A one-dimensional cluster A₃BC with contact forces

The real line holds three bosons A of mass 1, one particle B of mass 1 and a fixed centre C. H = Σpᵢ²/2mᵢ + Σgᵢⱼδ(xᵢ − xⱼ) over ten pairs (ħ = 1), where g(AA) = −1, g(AB) = −2, g(AC) = −4 and g(BC) = 2. Is A₃BC stable, and where is the bottom E of its spectrum?

Decimal bounds, including those on the margin of stability, are rounded outwards (lower ones down, upper ones up). Percentages come from the printed bounds.

A pair of reduced mass μ has the cusp exp(−κ|x|), with κ = −μg: κ(AA) = 1 × 1/2 = 1/2, κ(AB) = 2 × 1/2 = 1, κ(AC) = 4 × 1 = 4 and κ(BC) = −2 × 1 = −2. So A₂ is bound at −½ × 1/2 × 1 = −1/4, AB is bound at −½ × 1 × 2 = −1 and AC is bound at −½ × 4 × 4 = −8.

Share each particle's kinetic energy equally among its attractive pairs (four for A, three for B), which then have reduced masses μ(AA) = 2, μ(AB) = 12/7 and μ(AC) = 4. Dropping the BC repulsion leaves E ≥ −Σμg²/2 = −765/7 ≥ −109.2858.

Barta: E is at least the least Hψ/ψ of any positive ψ. The product ψ of the ten cusps cancels every δ, and decays in each gap at the rate a = Σκ of the pairs spanning it. With vᵢ = −∂ᵢ ln ψ/mᵢ, the ten orderings up to reflection have
ordering | a | v | Hψ/ψ = −Σ½mv² | probability
AAABC | 6, 11, 15, 10 | −6, −5, −4, 5, 0 | −51 | 1/128
AAACB | 6, 11, 15, 1 | −6, −5, −4, 0, 1 | −39 | 5/64
AABAC | 6, 11, 8, 10 | −6, −5, 3, −2, 0 | −37 | 15/1024
AABCA | 6, 11, 8, 6 | −6, −5, 3, 0, 6 | −53 | 25/1024
AACAB | 6, 11, 5, 1 | −6, −5, 0, 4, 1 | −39 | 15/64
AACBA | 6, 11, 5, 6 | −6, −5, 0, −1, 6 | −49 | 5/128
ABAAC | 6, 5, 8, 10 | −6, 1, −3, −2, 0 | −25 | 33/1024
ABACA | 6, 5, 8, 6 | −6, 1, −3, 0, 6 | −41 | 55/1024
ACAAB | 6, 8, 5, 1 | −6, 0, 3, 4, 1 | −31 | 165/512
BAAAC | 1, 5, 8, 10 | −1, −4, −3, −2, 0 | −15 | 99/512
The least value, in AABCA, proves E ≥ −53. The probabilities go as 1/Πa, and averaging gives E ≤ −2063/64 ≤ −32.2343.

The v need not be a gradient. Squaring ∂ᵢ + mᵢvᵢ proves E ≥ −max Σ½mv² whenever the separation speeds of two neighbours, before and after their exchange, add up to at least −2g: 2 for AA, 4 for AB, 8 for AC and −4 for BC. The centre C keeps v = 0. The optimum rounds to this, with v reversed and negated in mirror images.
ordering | v | Σ½mv²
AAABC | −4.68, −3.68, −2.68, 5.42, 0 | 36.0018
AAACB | −5.76, −4.76, −3.76, 0, 1.42 | 35.9946
AABAC | −5.99, −4.99, 0.88, −3.22, 0 | 35.9615
AABCA | −4.9, −3.9, 3.13, 0, 4.78 | 35.93265
AACAB | −5.35, −4.35, 0, 4.24, 2.52 | 35.9365
AACBA | −5.36, −4.36, 0, −0.87, 4.85 | 36.0093
ABAAC | −6.6, −2.06, −3.93, −2.93, 0 | 35.9167
ABACA | −5.71, −0.61, −3.64, 0, 5.07 | 35.96535
ACAAB | −4.94, 0, 3.65, 4.65, 3.55 | 35.97555
BAAAC | −4.52, −5.06, −4.06, −3.06, 0 | 35.9406
In AACAB, for instance, AA has 2 × 1 = 2, AC has 4.35 + 3.65 = 8 with ACAAB, CA has 4.24 + 3.76 = 8 with AAACB and AB has −1.72 + 5.72 = 4 with AACBA. Hence E ≥ −36.0093.

For an upper bound, let the rate in a gap depend freely on the two groups that it separates: a = 5.6 for A–A₂BC, 2.4 for B–A₃C, 12.6 for C–A₃B, 10.4 for A₂–ABC, 6.4 for AB–A₂C, 9.7 for AC–A₂B and 14.5 for BC–A₃.
ordering | probability, rounded to sum to 1 | v | Σ½mv² | contacts Σga
AAABC | 0.0184 | −5.6, −4.8, −4.1, 1.9, 0 | 37.41 | −5.6 − 10.4 − 29 + 25.2 = −19.8
AAACB | 0.0965 | −5.6, −4.8, −4.1, 0, 2.4 | 38.49 | −5.6 − 10.4 − 58 + 4.8 = −69.2
AABAC | 0.0275 | −5.6, −4.8, 0.7, −2.9, 0 | 31.65 | −5.6 − 20.8 − 19.4 − 50.4 = −96.2
AABCA | 0.0618 | −5.6, −4.8, 0.7, 0, 5.6 | 43.13 | −5.6 − 20.8 + 19.4 − 22.4 = −29.4
AACAB | 0.2186 | −5.6, −4.8, 0, 4, 2.4 | 38.08 | −5.6 − 41.6 − 25.6 − 4.8 = −77.6
AACBA | 0.0937 | −5.6, −4.8, 0, 0.8, 5.6 | 43.20 | −5.6 − 41.6 + 12.8 − 11.2 = −45.6
ABAAC | 0.0446 | −5.6, −0.8, −3.3, −2.9, 0 | 25.65 | −11.2 − 12.8 − 9.7 − 50.4 = −84.1
ABACA | 0.1004 | −5.6, −0.8, −3.3, 0, 5.6 | 37.13 | −11.2 − 12.8 − 38.8 − 22.4 = −85.2
ACAAB | 0.2343 | −5.6, 0, 3.3, 4, 2.4 | 32.01 | −22.4 − 38.8 − 6.4 − 4.8 = −72.4
BAAAC | 0.1042 | −2.4, −4, −3.3, −2.9, 0 | 20.53 | −4.8 − 6.4 − 9.7 − 50.4 = −71.3
The unrounded entries give E ≤ −34.6209, and sums of 3, 8 and 24 such functions, with identical particles told apart and then symmetrized, give −34.8181, −35.0676 and −35.1521 (2.4 s).

Against E ≤ −35.1521, relative gaps are 211% for shared kinetic energy, 51% for Barta and 2.3% for the unrounded v, whose bound is −35.9640 (20 ms). Dropping the BC repulsion lowers that to −39.637. Uncertified, the optimum's multipliers (and the trial state) give probability 0.230 (0.235) to AACAB, 0.188 (0.219) to ACAAB and 0.109 (0.108) to AAACB, the trial state's three likeliest orderings, while ⟨δ⟩ is 2.64 (2.57) for AA, 1.92 (1.74) for AB, 4.59 (4.56) for AC and 1.26 (1.51) for BC.

The same bound on the fragments gives thresholds of at least −30.8139 for B + A₃C, at least −20.5749 for A + A₂BC, at least −19.1878 for AB + A₂C, at least −10.8728 for AC + A₂B, at least −9.1140 for A₂ + ABC, at least −5.8600 for C + A₃B and −1 for BC + A₃. So A₃BC is stable, by at least 4.3382, or about 12% of |E|.